Casimir inequalities for a spin-(3/2, 1, 3/2, 1) Heisenberg strip with four sites and one square per cell

Each cell n ∈ ℤ has spins aₙ, bₙ, cₙ and dₙ of lengths 3/2, 1, 3/2 and 1 (ħ = 1), and

H = Σₙ [aₙ·bₙ + cₙ·dₙ + aₙ·cₙ + bₙ·dₙ + cₙ·aₙ₊₁].

Bound the ground-state energy per cell, e, in exact rationals by adding angular momenta.

Bounds and percentage ranges are rounded outwards (lower ends down, upper ends up). The gap and percentages come from the printed bounds.

Averaged over n, let x = ⟨aₙ·bₙ + cₙ·dₙ⟩/2, y = ⟨aₙ·cₙ⟩, z = ⟨bₙ·dₙ⟩ and u = ⟨cₙ·aₙ₊₁⟩, so that e = 2x + y + z + u. A block here is two groups of spins, with one coupling inside each and one between them. The pairs in a group of total length A add up to [A(A + 1) − Σs(s + 1)]/2, and groups of lengths A ≥ B have a scalar product in [−B(A + 1), AB]. A block's lowest level, averaged over its images under the lattice's symmetries, is a linear inequality on the means, and a linear program combines these.

Single bonds give x ≥ −5/2, y ≥ −15/4, z ≥ −2 and u ≥ −15/4, so e ≥ −5 − 15/4 − 2 − 15/4 = −29/2 = −14.5.

Blocks of three spins:
- a₁·(b₁ + c₁) ≥ −3/2×(5/2 + 1), so x + y ≥ −21/4 (the last optimum had −25/4).
- d₁·(b₁ + c₁) ≥ −1×(5/2 + 1), so x + z ≥ −7/2 (was −9/2).
- c₁·(d₁ + a₂) ≥ −3/2×(5/2 + 1), so x + u ≥ −21/4 (was −25/4).
- c₁·(a₁ + a₂) ≥ −3/2×(3 + 1), so y + u ≥ −6 (was −15/2).
Then e = (1/2)(x + y) + (x + z) + (1/2)(x + u) + (1/2)(y + u) ≥ −21/8 − 7/2 − 21/8 − 3 = −47/4 = −11.75. An optimal point is x = −9/4, y = −3, z = −5/4, u = −3.

Blocks of four spins:
- c₁·(a₁ + d₁ + a₂) ≥ −3/2×(4 + 1), so x + y + u ≥ −15/2 (was −33/4).
Then e = (x + y + u) + (x + z) ≥ −15/2 − 7/2 = −11. An optimal point is x = −3/2, y = −9/4, z = −2, u = −15/4. Such blocks of five or six gain nothing in x, y, z and u alone.

All two-group blocks of up to six among seven consecutive spins (ordered a₁, b₁, c₁, d₁, a₂, …), with 17 unknowns, stay at −11.

From above, take products of blocks in which two groups at full length are coupled to their least total spin. The projection theorem gives the moments, and a bond between blocks has their product. Periods of 1 and 2 cells were searched.
- Single spins, repeated every cell: point a₁, d₁ up and b₁, c₁ down. Then x = −3/2, y = −9/4, z = −1 and u = −9/4, so e ≤ −17/2 = −8.5.
- Pairs: nothing lower was found.
- Up to five spins, repeated every two cells: couple a₁ + d₁ + a₂ (spin 4) with b₁ + c₁ (spin 5/2) to total spin 3/2, pointing up, so that, for example, ⟨b₁·d₁⟩ = −5/4, ⟨a₁·b₁⟩ = −15/8, ⟨a₁·c₁⟩ = −45/16, ⟨dᶻ₁⟩ = 3/4, ⟨aᶻ₁⟩ = 9/8, ⟨bᶻ₁⟩ = −3/5 and ⟨cᶻ₁⟩ = −9/10; couple b₂ + c₂ (spin 5/2) with d₂ to total spin 3/2, pointing down, so that ⟨b₂·d₂⟩ = −7/5, ⟨c₂·d₂⟩ = −21/10, ⟨bᶻ₂⟩ = −21/25, ⟨cᶻ₂⟩ = −63/50 and ⟨dᶻ₂⟩ = 3/5. Then x = (−2×15/8 − 189/200 − 21/10)/4 = −1359/800, y = (−45/16 − 567/400)/2 = −423/200, z = (−5/4 − 7/5)/2 = −53/40 and u = (−45/16 − 567/400)/2 = −423/200, so e ≤ −3581/400 = −8.9525.

Numerically, locally translation-invariant density matrices on 7 spins certify e ≥ −10.669 (3 s for the best cluster tried), and a matrix-product state of bond dimension 32 certifies e ≤ −10.356 (1 s). The gap between the rational bounds −11 and −3581/400 is 2.05, about 20% of |e| ≈ 10.356. By the numerical bounds, the rational lower bound's own error is 16 to 32% of that gap.

The matrix-product state has x = −1.908, y = −2.623, z = −1.415 and u = −2.502 (uncertified). Its excess over −11, which includes its own error, is the sum of each inequality's slack times its multiplier:

inequality | slack | multiplier | product
x + y + u ≥ −15/2 | 0.467 | 1 | 0.467
x + z ≥ −7/2 | 0.177 | 1 | 0.177

These products, from the rounded means, add up to 0.644.

With coupling J on the u bonds, e = 2x + y + z + Ju. The inequalities above give:

J | optimal x, y, z, u | e ≥
0 to 1 | −3/2, −15/4, −2, −9/4 | −35/4 − (9/4)J
1 to 4 | −3/2, −9/4, −2, −15/4 | −29/4 − (15/4)J